The saturation field of the spin-1 Ising–Heisenberg two-leg ladder with single-ion anisotropy

Each cell n ∈ ℤ has spins aₙ and bₙ of length 1 (ħ = 1), and

H = H₀ − h Sᶻ_total, with H₀ = Σₙ [−aᶻₙaᶻₙ₊₁ − bᶻₙbᶻₙ₊₁ + 0.75 aₙ·bₙ + (aᶻₙ)² + (bᶻₙ)²].

Bracket h_sat, the least h at which the polarized state is a ground state.

Bounds, and their ratios to the one-magnon threshold h₁, are rounded outwards (lower ones down, upper ones up). Those ratios and the excesses come from the printed numbers.

The polarized state has ⟨H₀⟩ = −2 × 1 + 0.75 × 1 + 2 × 1 = 0.75 per cell. A magnon (one spin lowered by a step) of momentum k costs an eigenvalue of h + T, where the Hermitian matrix T has

T_aa = 0.25, T_bb = 0.25, T_ab = 0.75.

At every k, det(h + T) = (h + 1)(h − 0.5). The largest root in h is the same at every k (a flat band). Below it a magnon lowers the energy, so h_sat ≥ h₁ = 0.5.

For each spin let ν = s − Sᶻ and β = S⁺/√(2s). Then, summing the quadratic form over sites, H = const + β†(h + T)β + V, with

V = Σₙ [−ν(aₙ)ν(aₙ₊₁) − ν(bₙ)ν(bₙ₊₁) + 0.75 ν(aₙ)ν(bₙ) + (h + 2.25) ν(aₙ)(ν(aₙ) − 1)/2 + (h + 2.25) ν(bₙ)(ν(bₙ) − 1)/2].

At h = 0.5, with |A|² = A†A, β†(h + T)β = Σₙ [(3/8) |a⁺ₙ + b⁺ₙ|²]. Magnons attract through ν(aₙ)ν(aₙ₊₁) and ν(bₙ)ν(bₙ₊₁), so h₁ might not suffice.

N magnons that change H₀ by E prove h_sat ≥ −E/N. A site named twice is lowered twice. On Bloch sums of the magnon pairs a₁a₂, a₁b₂, b₁a₂ and b₁b₂ with momentum 0, H₀ changes by [[−0.5, 0.75, 0.75, 0], [0.75, 0.5, 0, 0.75], [0.75, 0, 0.5, 0.75], [0, 0.75, 0.75, −0.5]], with lowest level at most −1.5811, so h_sat ≥ 0.7905, above h₁. Each row below limits the span from the first magnon to the last, in sites ordered a₁, b₁, a₂, …, which cramps the larger N.

N | greatest span | states | momentum | mean span | h_sat ≥ | above h₁?
2 | 48 | 98 | 0 | 2.0 | 0.7905 | yes
3 | 24 | 648 | 0 | 4.0 | 0.8887 | yes
4 | 12 | 860 | 0 | 6.0 | 0.9379 | yes
5 | 8 | 756 | 0 | 7.5 | 0.8878 | yes
6 | 6 | 432 | 0 | 5.7 | 0.6186 | yes

The four magnons favour a₁a₂a₃a₄ (16%), b₁b₂b₃b₄ (16%) and a₁a₂a₃b₄ (7.2%), with the rest spread over other configurations. A matrix-product state of bond dimension 16 has ⟨H₀⟩ ≤ −0.33596 and ⟨Sᶻ⟩ ≥ 0.99999 per cell, which gives h_sat ≥ (0.75 + 0.33596)/(2 − 0.99999) ≥ 1.0859.

From above, H is the sum of the translates of

K = −aᶻ₁aᶻ₂ − bᶻ₁bᶻ₂ + (3/8) (a₁·b₁ + a₂·b₂) + (1/2) [(aᶻ₁)² + (aᶻ₂)² + (bᶻ₁)² + (bᶻ₂)²] − h[(1/2) (aᶻ₁ + aᶻ₂ + bᶻ₁ + bᶻ₂)],

whose polarized state lies below all its states with 1, 2, 3 and 4 magnons beyond h ≈ 0.500, 1.1514, 0.742 and 0.886 respectively (no larger number needs more than the highest of these), so h_sat ≤ 1.152. Longer runs of sites, and added terms that cancel between translates, give these upper bounds:

best cluster tried of each length | equal shares | best terms added | excess over 1.0859 | time
a₁…b₂ | 1.152 | 1.152 | 6.1% | 0.08 s
a₁…a₃ | 1.278 | 1.108 | 2.0% | 0.2 s
a₁…b₃ | 1.124 | 1.108 | 2.0% | 0.8 s

So 1.0859 ≤ h_sat ≤ 1.108, which is 2.1 to 2.3 times h₁. The lower bound comes from the matrix-product state, and the upper from the row a₁…a₃, by separate certificates that are not printed.

With coupling g on (aᶻₙ)² + (bᶻₙ)², and 2, 3 and 4 magnons kept within spans of only 32, 16 and 10 sites, which can understate or hide their binding:

g | h₁ | reached at | from 2 to 4 magnons | best upper bound on a₁…b₃
1.5 | 1 | every k | 1.4379 (N = 4) | 1.6077
2 | 1.5 | every k | 1.9379 (N = 4) | 2.1077
3 | 2.5 | every k | 2.9379 (N = 4) | 3.1077